Weighted clusters for a compass-type model on the line graph of the sodalite net, K = (−1, −1, −1)

Spins 1/2 with Pauli matrices σ = (X, Y, Z) sit on the infinite line graph of the sodalite net (a site on each of its bonds, with two sites joined if those bonds meet). Its 3D cell has twelve sites (A1 to A12), and A11(1,0,0) is A11 shifted by (1,0,0) cells. Each cell's 36 bonds form three symmetry classes:
class 1, K₁ = −1: x-bonds A1–A4, A1–A11(1,0,0), A2–A3, A2–A12(0,1,0), A3–A12, A4–A11, A5–A9, A5–A10, A6–A7, A6–A8, A7–A8(1,1,1), A9–A10(0,0,1) (making chains)
class 2, K₂ = −1: y-bonds A1–A2, A1–A7(0,0,−1), A2–A7, A3–A6, A3–A9(1,0,0), A4–A10, A4–A12(0,1,0), A5–A8, A5–A11, A6–A9, A8–A11(0,−1,0), A10–A12(−1,0,−1) (making chains)
class 3, K₃ = −1: y-bonds A1–A8(1,1,0), A1–A12(0,1,0), A2–A4, A2–A6, A3–A7, A3–A10(1,0,1), A4–A5, A5–A6, A7–A11(1,0,1), A8–A9, A9–A12(−1,0,0), A10–A11 (making squares)
H = Σ K σᵞᵢσᵞⱼ counts each bond once. Here γ is the bond's own axis. Bound the ground-state energy per site, e.

Bounds are rounded outwards (lower ones down, upper ones up). Gaps and percentages come from the printed numbers.

Let k₁, k₂, k₃ be the means of ⟨σᵞσᵞ⟩ over each class. Then e = −k₁ − k₂ − k₃. A site's half of its bonds splits by axis into anticommuting sums, with norms (1, 2) at A1. Their squares add, so e ≥ −√(1² + 2²) ≥ −2.2361.

Any state bounds e from above. These repeat a unit along the given cell vectors, perhaps with commuting or disjoint gates on top, so that interval arithmetic can evaluate them on the infinite lattice.
optimized unit | repeated by | e ≤
twelve unentangled spins | (1,0,0) (0,1,0) (0,0,1) | −2 + 10⁻⁶
twelve spins with 36 commuting gates exp(−iθSᶻSᶻ), one a bond, in local axes | (1,0,0) (0,1,0) (0,0,1) | −2.0620
one 12-site cluster | (1,0,0) (0,1,0) (0,0,1) | −2.0420
one 12-site cluster joined by two 4-site gates | (1,0,0) (0,1,0) (0,0,1) | −2.0627

For Anderson's cluster bound, spread one cell's total couplings, −12 for k₁, −12 for k₂ and −12 for k₃, over the matching terms in a cluster, to make an operator W. Averaged over its symmetry copies, ⟨W⟩ = 12e in the ground state, so e ≥ λ/12 for its lowest eigenvalue λ. The weights can be tuned, and other terms added with weights that cancel over equivalent places, since neither changes that average. These are six of 49 clusters tried with tuned weights, each the best trade-off of bound and simplicity in its size range, except III, picked as a weaker contrast:
I, a tetrahedron with one of its twelve neighbours: A1, A2, A4, A12(0,1,0), A5
II, A1 with its six neighbours: A1, A12(0,1,0), A8(1,1,0), A2, A7(0,0,−1), A4, A11(1,0,0)
III, a class-3 bond with six of its eight neighbours: A1, A8(1,1,0), A12(0,1,0), A9(1,1,0), A2, A5(1,1,0), A4, A6(1,1,0)
IV, A1 with its six neighbours and two further sites: A1, A12(0,1,0), A8(1,1,0), A2, A7(0,0,−1), A4, A11(1,0,0), A3, A6(0,0,−1)
V, A1 with its six neighbours and four further sites: A1, A12(0,1,0), A8(1,1,0), A2, A7(0,0,−1), A4, A11(1,0,0), A3, A6(0,0,−1), A3(0,1,0), A6(1,1,0)
VI, A1 with its six neighbours and five further sites: A1, A12(0,1,0), A8(1,1,0), A9(1,1,0), A2, A7(0,0,−1), A4, A11(1,0,0), A3(0,1,0), A6(1,1,0), A3, A6(0,0,−1)

The table has certified lower bounds on e, with the number of free weights in brackets. The gap is from a row's best bound to the best trial state's energy, relative to that energy's magnitude, 2.0627.
cluster | sites | bonds by class | equal weights | tuned weights | added pair terms | added four-site terms | gap | seconds
I | 5 | 2+2+3 | −2.1569 | −2.1548 (4) | −2.1548 (12) | −2.1548 (21) | 4.5% | 0.1
II | 7 | 4+4+4 | −2.1094 | −2.0958 (3) | −2.0740 (9) | −2.0727 (18) | 0.48% | 0.4
III | 8 | 4+4+6 | −2.1465 | −2.1358 (2) | −2.1358 (6) | −2.1358 (12) | 3.5% | 1
IV | 9 | 6+4+4 | −2.1047 | −2.0730 (4) | −2.0723 (21) | not run | 0.47% | 1
V | 11 | 8+4+4 | −2.1050 | −2.0727 (5) | −2.0654 (39) | not run | 0.13% | 6
VI | 12 | 8+6+6 | −2.1069 | −2.0693 (7) | −2.0652 (54) | not run | 0.12% | 18
On VI, tuned weights close 85% of the gap from −2.1069 and added pair terms 9.3%. The 7 sites of II beat the 8 of III by 0.0631.

Number the sites of IV from 1 to 9. Each row's terms share its weight evenly.
for | terms | equal weight | mean in a ground state of that W | tuned weight
k₁ | 1–6, 1–7 | −4 | 0.126 | −6
k₁ | 2–4, 3–5 | −4 | 0.185 | −3.2
k₁ | 4–8, 5–9 | −4 | 0.335 | −2.8
k₂ | 1–4, 1–5 | −6 | 0.916 | −14.9
k₂ | 2–6, 3–7 | −6 | 0.974 | 2.9
k₃ | 1–2, 1–3 | −6 | 0.966 | −5.9
k₃ | 4–6, 5–7 | −6 | 0.923 | −6.1
Equal weights let k₁ be 0.126 on 1–6 but 0.335 on the equivalent 4–8. Tuning gives these two terms the weights −3.0 and −1.4, and both means become 0.161 in a mixture of the tuned W's lowest states. With these rounded weights, interval Cholesky factorization proves W ≥ −24.8756, so e ≥ −2.0730.

That optimum still tells apart operators that the lattice makes equivalent. Added terms equalize the set below, the best of up to four tried, using two of the 17 further free weights.
added terms | mean beforehand | weight
Y₁Y₆, Y₁Y₇ | 0.976 | −5.7
Y₂Y₄, Y₃Y₅ | 0.978 | 7.4
Y₄Y₈, Y₅Y₉ | 0.000 | −1.7
The seven earlier weights are now −7.5, −3.6, −0.9, −14.9, 2.9, −11.2, −0.8. With this rounding, W ≥ −24.8693, so e ≥ −2.0725, a gain of 0.0005. The table's −2.0723 comes from a separate certificate, with all 21 free weights tuned to seven decimals.

The best lower bound is the table's entry for VI with added pair terms, whose certificate isn't printed. So −2.0652 ≤ e ≤ −2.0627, which is 0.0627 to 0.0652 below the unentangled state's −2. Diagonalizing 12 sites with periods (1,0,0) (0,1,0) (0,0,1) gives an uncertified −2.0716, which the lower bound rules out for the infinite lattice.
uncertified mean | optimum of cluster VI | best trial state | difference × coefficient in e
k₁ | 0.1364 | 0.1260 | 0.0104
k₂ | 0.9645 | 0.9684 | −0.0039
k₃ | 0.9644 | 0.9684 | −0.0040
The last column adds up to 0.0025, which is cluster VI's gap.

Retuning cluster V, without added terms, at other values of K₂ gives these bounds, beside its uncertified means:
K₂ | e ≥ | k₁ | k₂ | k₃
−1.75 | −2.8004 | 0.11 | 0.98 | 0.98
−1.5 | −2.5561 | 0.12 | 0.97 | 0.97
−1.25 | −2.3133 | 0.14 | 0.97 | 0.97
−0.75 | −1.8356 | 0.19 | 0.94 | 0.94
−0.5 | −1.6046 | 0.25 | 0.90 | 0.91
0 | −1.2472 | 0.63 | 0.0003 | 0.62
Used as a trial state at another K₂, the original ground state has energy e + (k₂)(K₂ + 1), which can't be below that row's bound. Since e ≤ −2.0627, K₂ = −0.5 gives k₂ ≥ (−1.6046 + 2.0627)/0.5 ≥ 0.916 and K₂ = −1.75 gives k₂ ≤ (−2.8004 + 2.0627)/(−0.75) ≤ 0.984.